Weighted clusters for the spin-1/2 Heisenberg model in a field on a modulated square lattice, J = (0.6, 1, 0.4), h = 1

Spins 1/2 sit on an infinite square lattice with a periodic pattern of couplings. Its 2D cell has three sites (A1, A2, B), and A2(0,1) is A2 shifted by (0,1) cells. Each cell's six bonds form three symmetry classes:
class 1, J₁ = 0.6: A1–B, A2–B (making three-site paths)
class 2, J₂ = 1: A1–A2(0,1), A1–A2(−1,1) (making chains)
class 3, J₃ = 0.4: A1–B(−1,0), A2–B(−1,0) (making three-site paths)
H = Σ J Sᵢ·Sⱼ − h Σ Sᶻᵢ counts each bond once, with h = 1 and ħ = 1. Bound the ground-state energy per site, e.

Bounds are rounded outwards (lower ones down, upper ones up), and the levels in the term-by-term sum down. Unless stated otherwise, gaps and percentages come from the printed numbers.

Let c₁, c₂, c₃ be the means of ⟨S·S⟩ over each class and m(A), m(B) those of ⟨Sᶻ⟩ over each letter's sites. Then e = 0.4 c₁ + (2/3)c₂ + (4/15)c₃ − (2/3)m(A) − (1/3)m(B). Let each bond take the field (1/3)|J| from an A site and 0.5 |J| from a B site. One bond splits by its total Sᶻ, with levels −0.15 ± √0.0925, −0.1, 0.4 in class 1; −0.75, 0.25, −1/12, 7/12 in class 2; −0.1 ± √(0.2² + (1/30)²), −1/15, 4/15 in class 3. Term by term, e ≥ −(2/3) × 0.4542 − (2/3) × 0.75 − (2/3) × 0.3028 > −1.0047.

Any state bounds e from above. These repeat a unit along the given cell vectors, perhaps with commuting or disjoint gates on top, so that interval arithmetic can evaluate them on the infinite lattice.
optimized unit | repeated by | e ≤
six unentangled spins | (1,0) (1,−2) | −0.4339
six spins with 12 commuting gates exp(−iθSᶻSᶻ), one a bond, in local axes | (1,0) (1,−2) | −0.5159
two 12-site clusters | (4,0) (1,−2) | −0.5093
one 12-site cluster joined by three 4-site gates | (2,0) (1,−2) | −0.5295

For Anderson's cluster bound, spread one cell's total couplings, 1.2 for c₁, 2 for c₂, 0.8 for c₃, −2 for m(A) and −1 for m(B), over the matching terms in a cluster, to make an operator W. Averaged over its symmetry copies, ⟨W⟩ = 3e in the ground state, so e ≥ λ/3 for its lowest eigenvalue λ. The weights can be tuned, and other terms added with weights that cancel over equivalent places, since neither changes that average. These are six of 50 clusters tried with tuned weights, each the best trade-off of bound and simplicity in its size range, except V, picked as a weaker contrast:
I, A1 with its four neighbours and one further site: A1, A2(−1,1), A2(0,1), B(−1,0), B, A2
II, a class-2 bond with its six neighbours: A1, A2(0,1), A1(1,0), B, A2(−1,1), B(−1,1), B(−1,0), B(0,1)
III, a class-2 bond with its six neighbours and two further sites: A1, A2(0,1), A1(1,0), B, A2(−1,1), B(−1,1), B(−1,0), B(0,1), A1(−1,0), A1(−1,1)
IV, a class-2 bond with its six neighbours and four further sites: A1, A2(0,1), A1(1,0), B, A2(−1,1), B(−1,1), B(−1,0), B(0,1), A1(−1,0), A1(0,1), A2(1,1), A1(−1,1)
V, a square with six of its eight neighbours and two further sites: A1, B, A2, B(−1,0), A1(−1,0), A2(−1,0), B(−2,0), A1(1,0), A2(1,0), B(1,0), A1(0,−1), A2(−1,1)
VI, a class-2 bond with its six neighbours and five further sites: A1, A2(0,1), A1(1,0), B, A2(−1,1), B(−1,1), B(−1,0), B(0,1), A1(−1,0), A2, A2(1,1), A1(−1,1), B(−2,1)

The table has certified lower bounds on e, with the number of free weights in brackets. The gap is from a row's best bound to the best trial state's energy, relative to that energy's magnitude, 0.5295.
cluster | sites | bonds by class | equal weights | tuned weights | added pair terms | added three-site terms | gap | seconds
I | 6 | 2+2+2 | −0.7180 | −0.5905 (7) | −0.5903 (15) | −0.5903 (21) | 11% | 0.5
II | 8 | 3+3+3 | −0.6114 | −0.5729 (12) | −0.5668 (42) | −0.5627 (122) | 6.3% | 3
III | 10 | 5+4+3 | −0.6205 | −0.5641 (17) | −0.5585 (63) | −0.5558 (209) | 5.0% | 48
IV | 12 | 6+5+5 | −0.6159 | −0.5588 (23) | −0.5520 (101) | not run | 4.2% | 47
V | 12 | 6+4+6 | −0.6383 | −0.6022 (11) | −0.5852 (39) | −0.5813 (117) | 9.8% | 27
VI | 13 | 6+5+7 | −0.6023 | −0.5564 (26) | not run | not run | 5.1% | 13
On IV, tuned weights close 66% of the gap from −0.6159 and added pair terms 7.9%. The 10 sites of III beat the 12 of V by 0.0255.

Number the sites of II from 1 to 8. Each row's terms share its weight evenly.
for | terms | equal weight | mean in a ground state of that W | tuned weight
c₁ | 1–4 | 0.4 | −0.275 | 0.55
c₁ | 2–8 | 0.4 | −0.226 | 0.47
c₁ | 5–6 | 0.4 | −0.202 | 0.18
c₂ | 1–2 | 2/3 | −0.339 | 1
c₂ | 1–5 | 2/3 | −0.458 | 0.53
c₂ | 2–3 | 2/3 | −0.435 | 0.47
c₃ | 1–7 | 4/15 | −0.092 | 0.35
c₃ | 2–6 | 4/15 | −0.293 | 0.36
c₃ | 3–4 | 4/15 | −0.067 | 0.09
m(A) | 1 | −0.5 | 0.020 | −0.88
m(A) | 2 | −0.5 | −0.042 | −0.82
m(A) | 3 | −0.5 | 0.279 | −0.11
m(A) | 5 | −0.5 | 0.188 | −0.19
m(B) | 4 | −0.25 | 0.340 | −0.34
m(B) | 6 | −0.25 | 0.302 | −0.29
m(B) | 7 | −0.25 | 0.479 | −0.14
m(B) | 8 | −0.25 | 0.434 | −0.23
Equal weights let m(A) be −0.042 on site 2 but 0.279 on the equivalent site 3. Tuning gives these two terms the weights −0.82 and −0.11, and both means become 0.077 in a mixture of the tuned W's lowest states. For total Sᶻ = −1, 0, 1, 2, 3, W's lowest levels are −1.4154, −1.6252, −1.7193, −1.7181, −1.5117, and no other sector goes below the least of them. With these rounded weights, interval Cholesky factorization proves W ≥ −1.7194, so e ≥ −0.5732. The table's −0.5729 comes from a separate certificate, with the weights tuned to seven decimals.

That optimum still tells apart operators that the lattice makes equivalent. Added terms equalize the sets (a), (b) and (c) in turn, each the best of up to four tried, using five of the 30 further free weights.
set | added terms | mean just before its turn | weight
(a) | SˣSˣ + SʸSʸ on 1–6 | 0.149 | −0.17
(a) | SˣSˣ + SʸSʸ on 2–4 | 0.154 | −0.09
(a) | SˣSˣ + SʸSʸ on 3–8 | 0.203 | 0.16
(a) | SˣSˣ + SʸSʸ on 5–7 | 0.182 | 0.1
(b) | SˣSˣ + SʸSʸ on 1–8 | 0.147 | −0.17
(b) | SˣSˣ + SʸSʸ on 4–5 | 0.204 | 0.17
(c) | SˣSˣ + SʸSʸ on 2–7 | 0.155 | −0.1
(c) | SˣSˣ + SʸSʸ on 3–6 | 0.193 | 0.1
The 17 earlier weights are now 0.62, 0.48, 0.1, 0.98, 0.54, 0.48, 0.37, 0.36, 0.07, −0.9, −0.8, −0.13, −0.17, −0.35, −0.26, −0.15, −0.24. With this rounding, W ≥ −1.7055, so e ≥ −0.5685, a gain of 0.0047. With unrounded weights, the three steps bring 45%, 42% and 14% of the gain (101% in all, owing to rounding). The table's −0.5668 comes from a separate certificate, with all 42 free weights tuned to seven decimals.

The best lower bound is the table's entry for IV with added pair terms, whose certificate isn't printed. So −0.5520 ≤ e ≤ −0.5295, which is 0.0956 to 0.1181 below the unentangled state's −0.4339. Diagonalizing 12 sites with periods (2,0) (1,−2) gives an uncertified −0.5554, which the lower bound rules out for the infinite lattice.
uncertified mean | optimum of cluster IV | best trial state | difference × coefficient in e
c₁ | −0.2316 | −0.2041 | 0.0110
c₂ | −0.3844 | −0.3696 | 0.0099
c₃ | −0.1977 | −0.1652 | 0.0087
m(A) | 0.0778 | 0.0843 | −0.0043
m(B) | 0.2954 | 0.3039 | −0.0028
The last column adds up to 0.0225, which is cluster IV's gap.

Retuning cluster IV, without added terms, at other values of h gives these bounds, beside some of its uncertified means:
h | e ≥ | m(A) | m(B)
0.25 | −0.4909 | 0.02 | 0.07
0.5 | −0.5043 | 0.03 | 0.16
0.75 | −0.5263 | 0.05 | 0.22
1.25 | −0.6003 | 0.10 | 0.33
1.5 | −0.6505 | 0.14 | 0.38
2 | −0.7772 | 0.22 | 0.42
Used as a trial state at another h, the original ground state has energy e + (−(2/3)m(A) − (1/3)m(B))(h − 1), which can't be below that row's bound. Since e ≤ −0.5295, h = 1.5 gives (2/3)m(A) + (1/3)m(B) ≤ (−0.6505 + 0.5295)/(−0.5) ≤ 0.242 and h = 0.25 gives (2/3)m(A) + (1/3)m(B) ≥ (−0.4909 + 0.5295)/0.75 ≥ 0.051.